Bounds on the spread of a 16a′ hole in HSeCl

HSeCl lies in the yz plane, with z pointing from Se to Cl and H on the +y side. It has Se–H = 1.48 Å, Se–Cl = 2.21 Å and ∠HSeCl = 95°. Ĥ is the Coulomb Hamiltonian of 14 electrons (38 more are frozen) in 9 orbitals: 15a′² 16a′² 17a′² 18a′² 6a″² 19a′² 7a″² of Hartree–Fock (RHF) in cc-pVDZ, and the 2 virtual combinations closest to the STO-3G space. Its rounded integrals define a finite-basis problem, not the continuum one. Energies are in eV, with totals counted from E(RHF) = −2859.888 Eh. The Fock levels are 15a′ −30.23 (81% on Cl), 16a′ −24.65 (67% on Se), 17a′ −15.53 (45% on Se), 18a′ −13.81 (59% on Cl), 6a″ −13.49 (81% on Cl), 19a′ −12.26 (73% on Cl), 7a″ −9.92 (80% on Se), 20a′ 2.99 (62% on Se) and 21a′ 8.30 (51% on H). Percentages are uncertified weights of orbitals on atoms and, below, of vectors in excitations i → a of the RHF determinant (only the largest are listed).

ψ is the lowest of 302 ¹A′ states (in Cs). An electron is suddenly removed from 16a′. Bound the probability F(t) that the ion is left less than t above ψ, from k Lanczos steps on the normalized hole state. Their diagonal and off-diagonal elements a_k and b_k are fixed by its first 2k energy moments (ψ comes from an untimed, verified diagonalization). Bounds are rounded outwards. Widths are taken from the printed bounds; other table entries, intermediate steps and diagnostics use unrounded values.

The 16a′ spin orbital has occupation 0.9970, and its hole spreads over 980 ²A′ states with mean a₁ = 24.661, against Koopmans' 24.65. The variance, b₁² = 4.210², is 23% 15a′ 18a′ → 20a′, 10% 15a′ 17a′ → 20a′ and 8.2% 17a′ 19a′ → 21a′. By Cantelli, F(17) ≤ 4.210²/(4.210² + 7.661²) < 0.233 and F(41) ≥ 16.339²/(4.210² + 16.339²) ≈ 0.937.

With a₂ = 35.997 and b₂ = 10.747, the orthonormal polynomials at t = 29 are p₁ = 4.339/4.210 = 1.0306 and p₂ = (−6.997×1.0306 − 4.210)/10.747 = −1.0627. So a line at 29 can hold at most 1/(1 + 1.0306² + 1.0627²) ≈ 0.314. It does so when the Lanczos matrix is extended to 3×3 with the diagonal element 29 − 10.747×1.0306/(−1.0627) ≈ 39.4, which gives the rounded weights 0.6736 at 22.2, 0.3133 at 29 and 0.0130 at 48.9. By the Chebyshev–Markov–Stieltjes inequalities, its weight below t, without and with that line, encloses the true one: F(29) is in [0.673, 0.988]. No gap is needed.

The chain goes on with (a, b) = (39.3, 12.3), (48.1, 16.8), …, and 32 steps take 17 ms. The table bounds F(t), and its last row the most that any cell of a fine partition of the energy axis can hold:
t | k = 1 | k = 2 | k = 4 | k = 8 | k = 16 | k = 32
17 | [0, 0.233] | [0, 0.082] | [0, 0.023] | [0, 0.014] | [0, 0.006] | [0, 0.003]
21 | [0, 0.570] | [0, 0.412] | [0, 0.375] | [0.001, 0.335] | [0.006, 0.289] | [0.025, 0.202]
23 | [0, 0.866] | [0, 0.861] | [0.040, 0.764] | [0.088, 0.698] | [0.161, 0.621] | [0.280, 0.518]
25 | [0.006, 1] | [0.154, 0.967] | [0.281, 0.922] | [0.343, 0.879] | [0.407, 0.826] | [0.460, 0.783]
27 | [0.235, 1] | [0.489, 0.979] | [0.518, 0.972] | [0.569, 0.962] | [0.634, 0.942] | [0.718, 0.888]
29 | [0.514, 1] | [0.673, 0.988] | [0.718, 0.981] | [0.781, 0.972] | [0.826, 0.965] | [0.866, 0.960]
33 | [0.796, 1] | [0.825, 0.998] | [0.893, 0.988] | [0.922, 0.981] | [0.943, 0.974] | [0.955, 0.967]
41 | [0.937, 1] | [0.944, 1] | [0.963, 0.999] | [0.969, 0.997] | [0.974, 0.994] | [0.977, 0.991]
any one line | ≤ 1 | ≤ 0.94 | ≤ 0.73 | ≤ 0.62 | ≤ 0.47 | ≤ 0.36

Diagonalization (uncertified) finds the main lines 0.083 at 21.39 (58% 6a″ 7a″ → 21a′), 0.13 at 21.55 (27% 6a″ 7a″ → 21a′), 0.12 at 23.09 (14% 18a′ 19a′ → 20a′) and 0.21 at 24.97 (20% 16a′ hole). The widest interval left, at t = 25, is 0.03 eV from the line at 24.97. At k = 16, the moments prove that no state of the ion holds half of the 16a′ hole, so the orbital picture fails for it.

For each hole, the same bounds on F at a window's two ends bound the weight in it:
hole | occupation | a₁ | b₁ | k | heaviest Ritz line | window | weight in it
15a′ | 0.999 | 30.35 | 4.48 | 32 | 0.391 at 29.22 | 27 to 31 | [0.609, 0.824]
16a′ | 0.997 | 24.66 | 4.21 | 32 | 0.350 at 21.91 | 20 to 24 | [0.293, 0.626]
17a′ | 0.987 | 15.81 | 3.94 | 32 | 0.866 at 14.78 | 13 to 17 | [0.891, 0.911]
18a′ | 0.985 | 14.14 | 3.90 | 32 | 0.894 at 13.28 | 11 to 15 | [0.922, 0.943]
6a″ | 1.000 | 13.60 | 3.81 | 32 | 0.880 at 12.32 | 10 to 14 | [0.879, 0.882]
19a′ | 0.994 | 12.48 | 3.94 | 32 | 0.915 at 11.48 | 9 to 13 | [0.914, 0.915]
7a″ | 0.999 | 9.87 | 3.34 | 32 | 0.957 at 9.20 | 7 to 11 | [0.956, 0.958]